A one-dimensional cluster ABCD with contact forces

The real line holds one particle A of mass 4, one particle B of mass 1, one particle C of mass 2 and a fixed centre D. H = Σpᵢ²/2mᵢ + Σgᵢⱼδ(xᵢ − xⱼ) over six pairs (ħ = 1), where g(AB) = 0, g(AC) = −1, g(AD) = −2, g(BC) = −2, g(BD) = −4 and g(CD) = 1. Is ABCD stable, and where is the bottom E of its spectrum?

Decimal bounds, including those on the margin of stability, are rounded outwards (lower ones down, upper ones up). Percentages come from the printed bounds.

A pair of reduced mass μ has the cusp exp(−κ|x|), with κ = −μg: κ(AB) = 0 × 4/5 = 0, κ(AC) = 1 × 4/3 = 4/3, κ(AD) = 2 × 4 = 8, κ(BC) = 2 × 2/3 = 4/3, κ(BD) = 4 × 1 = 4 and κ(CD) = −1 × 2 = −2. So AC is bound at −½ × 4/3 × 1 = −2/3, AD is bound at −½ × 8 × 2 = −8, BC is bound at −½ × 4/3 × 2 = −4/3 and BD is bound at −½ × 4 × 4 = −8.

Share each particle's kinetic energy equally among its attractive pairs (two for A, two for B, two for C), which then have reduced masses μ(AC) = 8/3, μ(AD) = 8, μ(BC) = 4/3 and μ(BD) = 2. Dropping the CD repulsion leaves E ≥ −Σμg²/2 = −36.

Barta: E is at least the least Hψ/ψ of any positive ψ. The product ψ of the six cusps cancels every δ, and decays in each gap at the rate a = Σκ of the pairs spanning it. With vᵢ = −∂ᵢ ln ψ/mᵢ, the twelve orderings up to reflection have
ordering | a | v | Hψ/ψ = −Σ½mv² | probability, rounded to sum to 1
ABCD | 28/3, 44/3, 10 | −7/3, −16/3, 7/3, 0 | −275/9 | 0.0037
ABDC | 28/3, 44/3, 2/3 | −7/3, −16/3, 0, 1/3 | −227/9 | 0.0548
ACBD | 28/3, 22/3, 10 | −7/3, 1, −8/3, 0 | −139/9 | 0.0073
ACDB | 28/3, 22/3, 16/3 | −7/3, 1, 0, 16/3 | −235/9 | 0.0137
ADBC | 28/3, 10/3, 2/3 | −7/3, 0, 8/3, 1/3 | −131/9 | 0.2410
ADCB | 28/3, 10/3, 16/3 | −7/3, 0, −1, 16/3 | −235/9 | 0.0301
BACD | 16/3, 44/3, 10 | −16/3, −7/3, 7/3, 0 | −275/9 | 0.0064
BADC | 16/3, 44/3, 2/3 | −16/3, −7/3, 0, 1/3 | −227/9 | 0.0959
BCAD | 16/3, 10/3, 10 | −16/3, 1, −5/3, 0 | −187/9 | 0.0281
BDAC | 16/3, 22/3, 2/3 | −16/3, 0, 5/3, 1/3 | −179/9 | 0.1917
CABD | 2/3, 22/3, 10 | −1/3, −5/3, −8/3, 0 | −83/9 | 0.1023
CBAD | 2/3, 10/3, 10 | −1/3, −8/3, −5/3, 0 | −83/9 | 0.2250
The least value, in ABCD and BACD, proves E ≥ −275/9 ≥ −30.5556. The probabilities go as 1/Πa, and averaging with their unrounded values gives E ≤ −22299/1369 ≤ −16.2885.

The v need not be a gradient. Squaring ∂ᵢ + mᵢvᵢ proves E ≥ −max Σ½mv² whenever the separation speeds of two neighbours, before and after their exchange, add up to at least −2g: 0 for AB, 2 for AC, 4 for AD, 4 for BC, 8 for BD and −2 for CD. The centre D keeps v = 0. The optimum rounds to this, with v reversed and negated in mirror images.
ordering | v | Σ½mv²
ABCD | −1.49, −3.89, 2.65, 0 | 19.02875
ABDC | −2.04, −4.55, 0, 0.65 | 19.09695
ACBD | −2.62, −0.61, −3.15, 0 | 19.06215
ACDB | −1.76, 1.01, 0, 4.85 | 18.97655
ADBC | −2.13, 0, 3.45, 1.99 | 18.98515
ADCB | −2.01, 0, −0.99, 4.47 | 19.05075
BACD | −3.92, −1.52, 2.59, 0 | 19.0121
BADC | −4.55, −2.04, 0, 0.59 | 19.02255
BCAD | −4.7, 0.12, −1.99, 0 | 18.9796
BDAC | −4.45, 0, 1.96, 1.19 | 19.00055
CABD | −2.06, −2.07, −3.55, 0 | 19.11465
CBAD | −2.53, −3.35, −1.87, 0 | 19.00595
In BDAC, for instance, BD has 4.45 + 3.55 = 8 with DBAC, DA has 1.96 + 2.04 = 4 with BADC and AC has −0.77 + 2.77 = 2 with BDCA. Hence E ≥ −19.11465.

For an upper bound, let the rate in a gap depend freely on the two groups that it separates: a = 8.9 for A–BCD, 4.8 for B–ACD, 2.3 for C–ABD, 12.3 for D–ABC, 13.7 for AB–CD, 9.1 for AC–BD and 5.3 for AD–BC.
ordering | probability, rounded to sum to 1 | v | Σ½mv² | contacts Σga
ABCD | 0.0126 | −2.225, −4.8, 0.7, 0 | 21.91 | −27.4 + 12.3 = −15.1
ABDC | 0.0673 | −2.225, −4.8, 0, 1.15 | 22.74 | −54.8 + 2.3 = −52.5
ACBD | 0.0190 | −2.225, −0.1, −3.2, 0 | 15.03 | −8.9 − 18.2 − 49.2 = −76.3
ACDB | 0.0485 | −2.225, −0.1, 0, 4.8 | 21.43 | −8.9 + 9.1 − 19.2 = −19
ADBC | 0.1739 | −2.225, 0, 3, 1.15 | 15.72 | −17.8 − 21.2 − 4.6 = −43.6
ADCB | 0.0833 | −2.225, 0, 0.25, 4.8 | 21.48 | −17.8 + 5.3 − 9.6 = −22.1
BACD | 0.0233 | −4.8, −2.225, 0.7, 0 | 21.91 | −13.7 + 12.3 = −1.4
BADC | 0.1248 | −4.8, −2.225, 0, 1.15 | 22.74 | −27.4 + 2.3 = −25.1
BCAD | 0.0603 | −4.8, −0.25, −1.75, 0 | 17.71 | −9.6 − 5.3 − 24.6 = −39.5
BDAC | 0.1878 | −4.8, 0, 1.7, 1.15 | 18.62 | −19.2 − 18.2 − 2.3 = −39.7
CABD | 0.0733 | −1.15, −1.7, −3.2, 0 | 12.22 | −2.3 − 49.2 = −51.5
CBAD | 0.1259 | −1.15, −3, −1.75, 0 | 11.95 | −4.6 − 24.6 = −29.2
The unrounded entries give E ≤ −17.9978, and sums of 3, 8 and 24 such functions give −18.1915, −18.2943 and −18.3313 (1.3 s).

Against E ≤ −18.3313, relative gaps are 96% for shared kinetic energy, 67% for Barta and 3.8% for the unrounded v, whose bound is −19.0207 (30 ms). Dropping the CD repulsion lowers that to −20.813. Uncertified, the optimum's multipliers (and the trial state) give probability 0.178 (0.187) to BDAC, 0.137 (0.169) to ADBC and 0.143 (0.139) to BADC, the trial state's three likeliest orderings, while ⟨δ⟩ is 2.81 (2.78) for AB, 1.96 (1.92) for AC, 7.93 (8.03) for AD, 2.29 (1.89) for BC, 4.20 (4.15) for BD and 1.15 (1.63) for CD.

The same bound on the fragments gives thresholds of −16 for C + ABD, at least −10.1130 for A + BCD, −28/3 for AD + BC, −26/3 for AC + BD, at least −8.1398 for B + ACD, at least −2.1129 for D + ABC and 0 for AB + CD. So ABCD is stable, by at least 2.3313 and at most 3.0207, against C + ABD.